Is there a complete gap above band 2 of a rectangular lattice with plane group pg?

An atom in the infinite continuum has H = −∇² + V with

V = −1.5 cos x − 1.5 sin x sin y + 1.5 sin 2y.

The coordinates are the phases bᵢ·r of the cell's reciprocal basis, so ∇² = ∂x² + 0.5∂y², with energies in units of ħ²b₁²/2m. Reciprocal vectors G = (h, j) have integer entries, and |G|² = h² + 0.5j². Bound Δ = min E₃(k) − max E₂(k), over the whole Brillouin zone of the primitive cell.

Bounds are rounded outwards (lower ones down, upper ones up), and squared distances are rounded up. Percentages and bounds on Δ come from the printed numbers, unless marked “before rounding” or “by slope”.

Term by term V ≥ −(1.5×1 + 1.5×1 + 1.5×1) = −4.5, and subdividing the cell proves V ≥ v = −3.37. Treated as separate oscillators (uncertified), the wells give Δ ≈ 1.9.

well at (in units of π) | per primitive cell | V | curvatures κ | quanta √(2κ) | lowest level
(0.21, 0.72) | 2 | −3.37 | 1.72, 3.48 | 1.85, 2.64 | −1.13

Symmetry and time reversal leave 1/4 of the zone, a quadrilateral with corners Γ = (0, 0), Y = (0, 1/2), X = (1/2, 0) and S = (1/2, 1/2), where |k|² ≤ 3/8. Plane waves up to a cutoff give upper bounds. On the rest H(k) ≥ d(G) = (|G| − |k|max)² − 3.37. If every d exceeds 0.3, subtracting Σ V|G⟩⟨G|V/(d − 0.3) over them (Schur) gives a lower matrix, whose levels below 0.3 are lower bounds at every k. Where a coarse search puts the edges, the two matrices give:

G² up to | waves | least d | E₂ at X | E₃ at X
2 | 11 | (√3 − 0.612)² − 3.37 ≈ −2.1 | ≤ −0.92, no lower bound | ≤ 0.33, no lower bound
5.5 | 27 | (√6 − 0.612)² − 3.37 ≈ 0.006 | ≤ −1.25, no lower bound | ≤ 0.00, no lower bound
11 | 51 | (√12 − 0.612)² − 3.37 ≈ 4.8 | [−1.3045, −1.2990] | [−0.0391, −0.0349]
22 | 101 | (√24 − 0.612)² − 3.37 ≈ 15.0 | [−1.30117, −1.30115] | [−0.03692, −0.03691]

With 101 waves, the symmetry points and corners show that Δ ≤ −0.03 + 1.31 = 1.28:

k | levels for V = 0 | lower bands, roughly | E₂ | E₃
Γ | 0, 1/2 (×2) | −1.4 | [−1.31, −1.30] | [0.02, 0.03]
Y | 1/8 (×2), 9/8 (×6) | −1.4 | [−1.36, −1.35] | [0.15, 0.16]
X | 1/4 (×2), 3/4 (×4) | −1.4 | [−1.31, −1.30] | [−0.04, −0.03]
S | 3/8 (×4) | −1.3 | [−1.35, −1.34] | [0.05, 0.06]

In between, use that H(k) − |k|² is affine in k. Cut the domain into six cells and freeze the two lowest states of each centre. Their top Ritz value is at least E₂ and convex in k, so the corners prove E₂ ≤ −1.25:

corners | top Ritz value there
Γ, Y, (1/4, 1/4) | −1.25, −1.30, −1.29
Γ, (1/4, 0), (1/4, 1/4) | −1.27, −1.29, −1.29
(1/4, 0), X, (1/4, 1/4) | −1.29, −1.26, −1.29
(1/4, 1/4), Y, S | −1.30, −1.28, −1.27
(1/4, 1/4), X, (1/2, 1/4) | −1.28, −1.27, −1.30
(1/4, 1/4), (1/2, 1/4), S | −1.28, −1.30, −1.32

For E₃, cut the domain afresh, and in each cell add to the lower matrix a large multiple of the projector on the centre's two lowest states. That has rank two, so the least eigenvalue μ is still at most E₃. For any point c, μ − |k − c|² is concave in k, so its least value at the corners bounds the whole cell. With rounded entries this gives E₃ ≥ −0.07:

corners | μ there | c | squared distance to c | least difference
Γ, Y, (1/4, 1/4) | −0.01, 0.12, 0.01 | (0.1, 0.1) | 0.02, 0.09, 0.04 | −0.03
Γ, (1/4, 0), (1/4, 1/4) | 0.00, −0.02, 0.01 | (0.16, 0.01) | 0.03, 0.01, 0.04 | −0.03
(1/4, 0), X, (1/4, 1/4) | −0.02, −0.06, 0.01 | (0.45, 0) | 0.04, 0.01, 0.08 | −0.07
(1/4, 1/4), Y, S | 0.01, 0.09, −0.01 | (0.35, 0.5) | 0.05, 0.13, 0.03 | −0.04
(1/4, 1/4), X, (1/2, 1/4) | 0.00, −0.05, −0.02 | (0.44, 0.06) | 0.06, 0.01, 0.03 | −0.06
(1/4, 1/4), (1/2, 1/4), S | 0.00, −0.02, 0.03 | (0.42, 0.25) | 0.03, 0.01, 0.04 | −0.03

Conversely, E₂ ≥ −1.301164 at X and E₃ ≤ −0.036911 there too, so Δ ≤ 1.264253. The slack is the distance to that, as a share of its size. Now bisect the worst cell repeatedly, each half keeping its parent's bound if that is better. Here the corner values and distances aren't rounded. For comparison, the last column uses only that √(E + 3.37) has slope at most 1 in k, with at least as many cells.

cells | max E₂ ≤ | min E₃ ≥ | Δ ≥ | slack | time | Δ ≥, by slope
2 + 2 | −1.17 | −0.14 | 1.03 | 19% | 38 ms | −1.02
6 + 6 | −1.258 | −0.059 | 1.199 | 5.2% | 0.1 s | 0.03
24 + 24 | −1.2958 | −0.0370 | 1.2588 | 0.43% | 0.6 s | 0.65
100 + 24 | −1.301132 | −0.036969 | 1.264163 | 0.0071% | 0.99 s | 0.97

So 1.264163 ≤ Δ ≤ 1.264253, and the gap is complete. Before rounding, the cutoff's uncertainty in the two levels behind the upper bound makes up 11% of this interval. Discarding the cells whose bounds rule them out puts the minimum within 0.016 of X, up to symmetry. The oscillator estimate is about 1.5 times the gap.

The same proof at other depths gives:

V scaled by | max E₂ | min E₃ | Δ
0.25 | [0.25, 0.26] | [0.43, 0.44] | [0.17, 0.19]
0.5 | [−0.21, −0.20] | [0.37, 0.38] | [0.57, 0.59]
0.75 | [−0.74, −0.73] | [0.20, 0.21] | [0.93, 0.95]
1 | [−1.301164, −1.301132] | [−0.036969, −0.036911] | [1.264163, 1.264253]